Lowest level of a pentomino with repulsive, hard and free walls

· A ·
B C D
E · ·

In the union of these 5 unit squares, a particle has the energy ∫|∇ψ|² + ∮αψ², so that ∂ψ/∂n + αψ = 0 on the boundary. Here α = 0 (free, or Neumann) along the bottom of E; α = ∞ (hard, ψ = 0) along the right of E, the bottom of CD and the top of D; and α = 5 on every other wall. Bound the lowest eigenvalue λ, in the continuum. Which shared edges matter most to the lower bound?

Bounds are rounded outwards (lower ones down, upper ones up). Gaps and losses come from the printed bounds.

Along a straight run of squares, the energy per unit probability is at least the lowest level of an interval with the same length and end coefficients.

direction | runs | length | α at the ends | level ≥
along x | A | 1 | 5, 5 | 5.21
along x | BCD | 3 | 5, 5 | 0.85
along x | E | 1 | 5, ∞ | 7.04
along y | AC | 2 | 5, ∞ | 2.04
along y | BE | 2 | 0, 5 | 0.51
along y | D | 1 | ∞, ∞ | 9.86

No square's two runs are cheaper than B's, so slicing gives λ ≥ 1.36.

From above, try a piecewise bilinear ψ with these corner values:

 ·  1  5  ·
 1 16  0  0
 8  0  0  0
 1  0  ·  ·

Summed over A to E, ∫|∇ψ|² = (766 + 724 + 1024 + 0 + 244)/6 = 1379/3 and ∫ψ² = (1372 + 1636 + 1024 + 0 + 292)/36 = 1081/9. The integral of ψ² is 748/3 where α = 5. So λ ≤ 15357/1081 ≤ 14.21.

Hersch's method gives each shared edge its own number p, and adds p∫ψ² over that edge to the energy on one side and −p∫ψ² on the other, which changes nothing in total. Each square then separates into intervals with these Robin coefficients at their ends (α at walls), and λ is at least the lowest square's level. The table gives each interval's two coefficients and its ground state, with rounded constants and coordinates measured within the square, and adds up the exact levels, each rounded down.

square | x ends: ground state | y ends: ground state | level ≥
A | (5, 5): sin(2.28x + 0.43) | (−0.9, 5): sinh(0.412(1−y) + 0.083) | 5.21 − 0.18 = 5.03
B | (5, 0.1): sin(1.38x + 0.27) | (1.2, 5): sin(1.81(1−y) + 0.35) | 1.89 + 3.27 = 5.16
C | (−0.1, 2.2): sin(1.03(1−x) + 0.44) | (∞, 0.9): sin(1.99y) | 1.07 + 3.97 = 5.04
D | (−2.2, 5): sinh(2.18(1−x) + 0.47) | (∞, ∞): sin(πy) | −4.75 + 9.86 = 5.11
E | (5, ∞): sin(2.65(1−x)) | (0, −1.2): cosh(1.37y) | 7.04 − 1.87 = 5.17

Hence λ ≥ 5.03, set by A. Subdividing tightens this. Each row below uses the optimal p on its grid for the lower bound, and Rayleigh–Ritz with piecewise biquadratic functions for the upper one. Graded parts grow as 1:3:5:… from both ends.

parts per side | numbers p | functions | lower | upper | gap/upper | time
1 | 4 | 23 | 5.10 | 5.98 | 15% | 9 ms
2 equal | 28 | 87 | 5.37 | 5.88 | 8.7% | 10 ms
4 graded | 136 | 335 | 5.60 | 5.79 | 3.3% | 20 ms
8 graded | 592 | 1311 | 5.694 | 5.766 | 1.2% | 70 ms
16 graded | 2464 | 5183 | 5.731 | 5.758 | 0.47% | 0.3 s

The undivided squares give 5.104 with optimal p. Here one edge at a time is held at p = 0, a plain Neumann cut, and the others are re-optimized.

edge | size of its best p | λ ≥ | loss
A–C | 0.88 | 4.369 | 0.735
B–E | 1.23 | 4.399 | 0.705
C–D | 2.20 | 4.552 | 0.552
B–C | 0.05 | 5.050 | 0.054